Keeping one direction of a positive remainder for a quadratic-plus-sextic potential in three dimensions

(a) A particle in three dimensions has H = −∇² + V with V = r⁶/4 + 4r² (ħ²/2m = 1). E₀ is its lowest energy. Compare V with a solvable potential, then improve that bound by the Cauchy–Schwarz inequality.
(b) As in (a), with V = r⁶ + 4r².

Bounds are rounded outwards (lower ones down, upper ones up). Percentages come from the rounded numbers as printed.

(a) The ground state has no node, so work among radial states. Here ∇²ψ = ψ″ + 2ψ′/r, with weight r².

With the harmonic potential V₀ = 25r²/4, H₀ has levels eₙ = (5/2)(4n + 3). It has φ = e^(−5r²/4) at energy e₀ = 15/2 and a gap Δ = 10 above it. The remainder P = V − V₀ + 13/5 is nonnegative,
  V − V₀ + 13/5 = r⁶/4 − 9r²/4 + 13/5 = (r² − 7/4)²(r²/4 + 41/64) + (15/64)(r² − 33/20)² ≥ 0
and dropping it gives E₀ ≥ 15/2 − 13/5 = 49/10.

Keep instead P ≥ |Pφ⟩⟨Pφ|/⟨P⟩ and H₀ ≥ e₀ + Δ(1 − |φ⟩⟨φ|). Their sum exceeds e₀ by at least the lower eigenvalue δ of a 2 × 2 matrix on the span of φ and Pφ, with trace Δ + ⟨P²⟩/⟨P⟩ and determinant Δ⟨P⟩. Averaging over the normalized φ², ⟨rⁿ⁺²⟩/⟨rⁿ⟩ = (n + 3)/5, so ⟨r²⟩ = 3/5, ⟨r⁴⟩ = 3/5, ⟨r⁶⟩ = 21/25, ⟨r⁸⟩ = 189/125 and ⟨r¹²⟩ = 27027/3125. Then
  ⟨P⟩ = ⟨r⁶/4 − 9r²/4 + 13/5⟩ = 21/100 − 27/20 + 13/5 = 73/50
  ⟨P²⟩ = ⟨r¹²/16 − 9r⁸/8 + 13r⁶/10 + 81r⁴/16 − 117r²/10 + 169/25⟩ = 27027/50000 − 1701/1000 + 273/250 + 243/80 − 351/50 + 169/25 = 33863/12500
  trace = 10 + (33863/12500)/(73/50) = 216363/18250 and determinant = 73/5
so E₀ ≥ 49/10 + δ = 49/10 + 216363/36500 − √((216363/36500)² − 73/5) > 6.2958. From above, φ itself gives E₀ ≤ 49/10 + 73/50 = 159/25 = 6.36.

Take ψ = (1 + 2r²/3)φ with φ = e^(−3r²/2), so that ψ′/φ = −2r³ − 5r/3. Averaging over the normalized φ², ⟨rⁿ⁺²⟩/⟨rⁿ⟩ = (n + 3)/6, so ⟨r²⟩ = 1/2, ⟨r⁴⟩ = 5/12, ⟨r⁶⟩ = 35/72, ⟨r⁸⟩ = 35/48 and ⟨r¹⁰⟩ = 385/288. Then
  norm = ⟨4r⁴/9 + 4r²/3 + 1⟩ = 5/27 + 2/3 + 1 = 50/27
  kinetic = ⟨4r⁶ + 20r⁴/3 + 25r²/9⟩ = 35/18 + 25/9 + 25/18 = 55/9
  potential = ⟨r¹⁰/9 + r⁸/3 + 73r⁶/36 + 16r⁴/3 + 4r²⟩ = 385/2592 + 35/144 + 2555/2592 + 20/9 + 2 = 2419/432
and E₀ ≤ (55/9 + 2419/432)/(50/27) = 5059/800 < 6.3238.

So 6.2958 ≤ E₀ ≤ 6.3238, a gap of 0.44% of the zero-point energy. Numerically (uncertified) E₀ ≈ 6.31328. On the same scale the lower bounds 4.9000 and 6.2958 miss it by 22% and 0.28%, and the upper bounds 6.3600 and 6.3238 by 0.74% and 0.17%. The projection recovers 99% of what dropping P lost.

(b) With the harmonic potential V₀ = 9r², H₀ has levels eₙ = 3(4n + 3). It has φ = e^(−3r²/2) at energy e₀ = 9 and a gap Δ = 12 above it. The remainder P = V − V₀ + 13/3 is nonnegative,
  V − V₀ + 13/3 = r⁶ − 5r² + 13/3 = (r² − 4/3)²(r² + 5/3) + (r² − 7/6)² + 1/108 ≥ 0
and dropping it gives E₀ ≥ 9 − 13/3 = 14/3.

Averaging over the normalized φ², ⟨rⁿ⁺²⟩/⟨rⁿ⟩ = (n + 3)/6, so ⟨r²⟩ = 1/2, ⟨r⁴⟩ = 5/12, ⟨r⁶⟩ = 35/72, ⟨r⁸⟩ = 35/48 and ⟨r¹²⟩ = 5005/1728. Then
  ⟨P⟩ = ⟨r⁶ − 5r² + 13/3⟩ = 35/72 − 5/2 + 13/3 = 167/72
  ⟨P²⟩ = ⟨r¹² − 10r⁸ + 26r⁶/3 + 25r⁴ − 130r²/3 + 169/9⟩ = 5005/1728 − 175/24 + 455/108 + 125/12 − 65/3 + 169/9 = 4231/576
  trace = 12 + (4231/576)/(167/72) = 20263/1336 and determinant = 167/6
so E₀ ≥ 14/3 + δ = 14/3 + 20263/2672 − √((20263/2672)² − 167/6) > 6.802. From above, φ itself gives E₀ ≤ 14/3 + 167/72 = 503/72 < 6.987.

Take ψ = (1 + r²/2)φ with φ = e^(−7r²/4), so that ψ′/φ = −7r³/4 − 5r/2. Averaging over the normalized φ², ⟨rⁿ⁺²⟩/⟨rⁿ⟩ = (n + 3)/7, so ⟨r²⟩ = 3/7, ⟨r⁴⟩ = 15/49, ⟨r⁶⟩ = 15/49, ⟨r⁸⟩ = 135/343 and ⟨r¹⁰⟩ = 1485/2401. Then
  norm = ⟨r⁴/4 + r² + 1⟩ = 15/196 + 3/7 + 1 = 295/196
  kinetic = ⟨49r⁶/16 + 35r⁴/4 + 25r²/4⟩ = 15/16 + 75/28 + 75/28 = 705/112
  potential = ⟨r¹⁰/4 + r⁸ + 2r⁶ + 4r⁴ + 4r²⟩ = 1485/9604 + 135/343 + 30/49 + 60/49 + 12/7 = 39369/9604
and E₀ ≤ (705/112 + 39369/9604)/(295/196) < 6.906.

So 6.802 ≤ E₀ ≤ 6.906, a gap of 1.5% of the zero-point energy. Numerically (uncertified) E₀ ≈ 6.8782. On the same scale the lower bounds 4.666 and 6.802 miss it by 32% and 1.1%, and the upper bounds 6.987 and 6.906 by 1.6% and 0.40%. The projection recovers 97% of what dropping P lost.